Ising model on the centred rectangular lattice, with J₁, J₂, J₃, J₄, J₆ and J₇

The infinite centred rectangular lattice consists of the integer points (x, y) with x + y even, with metric R² = x² + 2y². Each site has a spin σ = ±1, and H = Σ J σᵢσⱼ, counting each pair once, with couplings labelled by symmetry class.

class | R² | example | pairs per site
1 | 3 | (0,0) to (1,1) | 2
2 | 4 | (0,0) to (2,0) | 1
3 | 8 | (0,0) to (0,2) | 1
4 | 11 | (0,0) to (3,1) | 2
6 | 16 | (0,0) to (4,0) | 1
7 | 19 | (0,0) to (1,3) | 2

Bound the ground-state energy per site, E₀, for (J₁, J₂, J₃, J₄, J₆, J₇) = (−10, 8, 1, 4, 2, −1), (2, −2, 2, 2, 2, −1), (−3, −3, 3, 1, −3, 1) and (−3, 2, 1, 2, 1, −1).

With spatial averages C = ⟨σᵢσⱼ⟩, the energy per site is E = 2J₁C₁ + J₂C₂ + J₃C₃ + 2J₄C₄ + J₆C₆ + 2J₇C₇. An inequality that holds in every state of a small cluster can be averaged over all the cluster's symmetry images. That makes it a linear constraint on these moments in any configuration, periodic or not. Below, a, b, c, … are the values on a cluster's sites, in order, and brackets give the classes of their pairs. Each step adds a constraint that the last optimum violates, and minimizes E again. The steps were picked from a wider search, with the final certificate known.

For (−10, 8, 1, 4, 2, −1), E = −20C₁ + 8C₂ + C₃ + 8C₄ + 2C₆ − 2C₇. Term by term, E ≥ −41 at the moments (C₁, C₂, C₃, C₄, C₆, C₇) = (1, −1, −1, −1, −1, 1).
On the triangle a (0,0), b (2,0), c (1,1) [ac, bc in class 1; ab in 2], ⟨(a+b−c)²⟩ = 3 − 4C₁ + 2C₂ ≥ 1, as the sum is odd, so L₁ = 1 − 2C₁ + C₂ ≥ 0. It was −2 at the last optimum; now linear programming gives E ≥ −25 at (1, 1, −1, −1, −1, 1).
On the triangle a (−2,0), b (0,0), c (1,1) [bc in 1; ab in 2; ac in 4], (a−b+c)² ≥ 1 gives L₂ = 1 − C₁ − C₂ + C₄ ≥ 0. It was −2; now E ≥ −67/3 at (1/3, −1/3, −1, −1, −1, 1).
On (0,0), (3,1), (0,2) [ac in 3; ab, bc in 4], (a+b+c)² ≥ 1 gives L₃ = 1 + C₃ + 2C₄ ≥ 0. It was −2; now E ≥ −61/3 at (1/3, −1/3, 1, −1, −1, 1).
On (0,0), (2,0), (1,3) [ab in 2; ac, bc in 7], (a+b−c)² ≥ 1 gives L₄ = 1 + C₂ − 2C₇ ≥ 0. It was −4/3; now E ≥ −19 at (1/3, −1/3, 1, −1, −1, 1/3).
On (0,0), (4,0), (1,1) [ac in 1; bc in 4; ab in 6], (a+b+c)² ≥ 1 gives L₅ = 1 + C₁ + C₄ + C₆ ≥ 0. It was −2/3; now E ≥ −53/3 at (1/3, −1/3, 1, −1, −1/3, 1/3).
The certificate is E + 53/3 = (29/3)L₁ + (8/3)L₂ + L₃ + L₄ + 2L₅ + (4/3)(1 + C₄), in which no term is negative. From above, a search of periodic cells suggests σ = −1 only where x ≡ 0, 1, 2 mod 6 (6-site cell). Per cell 4 of 12, 4 of 6, 0 of 6, 12 of 12, 4 of 6 and 4 of 12 pairs are antiparallel, which matches the optimum, so E₀ = −53/3.
Relative to the ordering energy (a uniformly random configuration’s energy minus this one’s), 53/3, the gap went 132%, 42%, 26%, 15%, 7.5%, 0, and dropping one constraint reopens it to 109% (L₁), 30% (L₂), 11% (L₃), 7.5% (L₄) or 7.5% (L₅). For general couplings the multipliers are (J₂ + J₆ + J₇ − 2J₁)/3 on L₁, (J₆ − 2J₁ − 2J₂ − 2J₇)/3 on L₂, J₃ on L₃, −J₇ on L₄, J₆ on L₅ and (2J₁ + 2J₂ − 6J₃ + 6J₄ − 4J₆ + 2J₇)/3 on (1 + C₄). Varying J₇ alone, the proof holds for −3 ≤ J₇ ≤ 0. Below −3 the structure is beaten by σ = −1 only where 3x − y ≡ 0, 2, 4, 6, 8 mod 20 (10-site cell), with moments (2/5, −1/5, 3/5, −4/5, −3/5, 2/5).

For (2, −2, 2, 2, 2, −1), E = 4C₁ − 2C₂ + 2C₃ + 4C₄ + 2C₆ − 2C₇. With L₁ to L₅, E ≥ −10 at (−1, 1, −1, 0, 0, 1).
On (−2,0), (0,0), (2,0) [ab, bc in 2; ac in 6], (a−b+c)² ≥ 1 gives L₆ = 1 − 2C₂ + C₆ ≥ 0. It was −1; now E ≥ −17/2 at (−1, 1/2, −1, 0, 0, 3/4).
On (0,0), (1,1), (0,2) [ab, bc in 1; ac in 3], (a+b+c)² ≥ 1 gives L₇ = 1 + 2C₁ + C₃ ≥ 0. It was −2; now E ≥ −8 at (−1, 1, 1, −1, 1, 1).
On (0,−2), (0,0), (1,1) [bc in 1; ab in 3; ac in 7], (b+c−a)² ≥ 1 gives L₈ = 1 + C₁ − C₃ − C₇ ≥ 0. It was −2; now E ≥ −44/7 at (−3/7, 3/7, −1/7, −3/7, −1/7, 5/7).
On a (0,0), b (2,0), c (−1,1), d (3,1), e (0,2), f (1,3) [ac, bd, ce, ef in 1; ab in 2; ae in 3; ad, bc, de in 4; be, cf, df in a further class 5, with R² = 12; cd in 6; af, bf in 7], ⟨(a+2b+c+d+e−f)²⟩ = 9 + 6C₁ + 4C₂ + 2C₃ + 8C₄ + 2C₆ − 6C₇ ≥ 1, so L₉ = 4 + 3C₁ + 2C₂ + C₃ + 4C₄ + C₆ − 3C₇ ≥ 0. It was −4/7; now E ≥ −6 at (−1/2, 1/2, 0, −1/2, 0, 1/2).
The certificate is E + 6 = L₃ + (3/2)L₆ + L₇ + (1/2)L₈ + (1/2)L₉. Take σ = −1 only where 3x − y ≡ 0, 2, 6, 8, 14 mod 20 (10-site cell). Per cell 14 of 20, 2 of 10, 6 of 10, 14 of 20, 4 of 10 and 2 of 20 pairs are antiparallel, and the moments are (−2/5, 3/5, −1/5, −2/5, 1/5, 4/5), so E₀ = −6.
Relative to the ordering energy, 6, the gap went 67%, 42%, 33%, 4.8%, 0, and dropping one constraint reopens it to 9.5% (L₃), 33% (L₆), 33% (L₇), 11% (L₈) or 4.8% (L₉). The simpler choice of σ = +1 only where y ≡ 0 mod 3 (3-site cell) has moments (−1/3, 1, −1/3, −1/3, 1, 1), so the certificate's nonzero term is L₉ = 4/3, and it lies (1/2)·(4/3) = 2/3 above the lower bound.

For (−3, −3, 3, 1, −3, 1), E = −6C₁ − 3C₂ + 3C₃ + 2C₄ − 3C₆ + 2C₇. With L₁ to L₉, E ≥ −15 at (1, 1, −1, 1, 1, −1).
On the sites of L₇, (a−b+c)² ≥ 1 gives L₁₀ = 1 − 2C₁ + C₃ ≥ 0. It was −2; now E ≥ −11 at (0, 1, −1, 0, 1, −1).
On the sites of L₈, (a+b+c)² ≥ 1 gives L₁₁ = 1 + C₁ + C₃ + C₇ ≥ 0. It was −1; now E ≥ −31/3 at (1/3, 1, −1/3, 1/3, 1, −1).
The certificate is E + 31/3 = 2L₂ + (7/3)L₁₀ + (2/3)L₁₁ + (1 − C₂) + 3(1 − C₆) + (4/3)(1 + C₇). Take σ = −1 only where y ≡ 0, 1, 2 mod 6 (6-site cell). Per cell 4 of 12, 0 of 6, 4 of 6, 4 of 12, 0 of 6 and 12 of 12 pairs are antiparallel, which matches the optimum, so E₀ = −31/3.
Relative to the ordering energy, 31/3, the gap went 45%, 6.5%, 0, and dropping one constraint reopens it to 26% (L₂), 45% (L₁₀) or 6.5% (L₁₁). As C₁ = 1/3 − (1/3)L₁₀ + (1/3)L₁₁ − (1/3)(1 + C₇), any configuration within ε of E₀ has 1/3 − (1/4)ε ≤ C₁ ≤ 1/3 + (1/2)ε.

For (−3, 2, 1, 2, 1, −1), E = −6C₁ + 2C₂ + C₃ + 4C₄ + C₆ − 2C₇. With L₁ to L₁₁, E ≥ −7 at (1/2, 0, 0, −1/2, −1, 1/2).
On a (1,−1), b (−2,0), c (0,0), d (2,0), e (1,1), f (0,2) [ac, ad, ce, de, ef in 1; bc, cd in 2; ae, cf in 3; ab, be in 4; bf, df in 5; bd in 6; af in 7], ⟨(a+b−c−d+2e−f)²⟩ = 9 − 16C₁ + 6C₃ + 6C₄ − 2C₆ − 2C₇ ≥ 1, so L₁₂ = 4 − 8C₁ + 3C₃ + 3C₄ − C₆ − C₇ ≥ 0. It was −1; now E ≥ −48/7 at (3/7, −1/7, 3/7, −5/7, −5/7, 3/7).
On a (1,−1), b (−2,0), c (0,0), d (2,0), e (1,1), f (−2,2), g (0,2), k (2,2), l (1,3), add these lines, whose means follow the arrows:
  −2(ac + ad + ce + de + eg + ek + gl + kl) → −16C₁
  3(cd + gk) − (bc + fg) → 4C₂
  2(ae + bf + dk + el) → 8C₃
  2(ab + be + ef + fl) → 8C₄
  −2(ag + ak + cl + dl) → −8C₇
  ck + dg − (bg + cf) → 0, in class 5
Over 2⁹ states the least sum is −12, so L₁₃ = 3 − 4C₁ + C₂ + 2C₃ + 2C₄ − 2C₇ ≥ 0. It was −2/7; now E ≥ −34/5 at (2/5, −1/5, 3/5, −4/5, −3/5, 2/5).
The certificate is E + 34/5 = (12/5)L₁ + (7/5)L₂ + (3/5)L₃ + (4/5)L₄ + L₅ + (1/5)L₁₃. Take σ = −1 only where 3x − y ≡ 0, 2, 4, 6, 8 mod 20 (10-site cell). Per cell 6 of 20, 6 of 10, 2 of 10, 18 of 20, 8 of 10 and 6 of 20 pairs are antiparallel, which matches the optimum, so E₀ = −34/5.
Relative to the ordering energy, 34/5, the gap went 2.9%, 0.84%, 0, and dropping one constraint reopens it to 32% (L₁), 10% (L₂), 1.6% (L₃), 2.9% (L₄), 5.9% (L₅) or 0.84% (L₁₃). For general couplings the multipliers are (3J₂ + 4J₄ + 3J₇ − 2J₁ − 4J₃ − J₆)/5 on L₁, (4J₄ − 2J₁ − 2J₂ − 4J₃ − J₆ − 2J₇)/5 on L₂, (2J₁ + 2J₂ − J₃ + 6J₄ − 4J₆ + 2J₇)/5 on L₃, (J₁ + J₂ − 3J₃ + 3J₄ − 2J₆ − 4J₇)/5 on L₄, J₆ on L₅ and (3J₃ + 2J₆ − J₁ − J₂ − 3J₄ − J₇)/5 on L₁₃. Varying J₇ alone, the proof holds for −5/2 ≤ J₇ ≤ 0. Below −5/2 the structure is beaten by σ = −1 only at (−2,0), (0,0), (−1,1), (1,1), (0,2), (2,2), (−1,3), (1,3), with periods (0,4), (8,0) (16-site cell), with moments (1/2, 0, 1/2, −1/2, −1, 1/2). Above 0 it is beaten by σ = −1 only where x − y ≡ 0, 2 mod 8 (4-site cell), with moments (1/2, 0, 0, −1/2, −1, −1/2).

The searches whose results were kept took 0.2 s, with candidate clusters and inequalities already listed.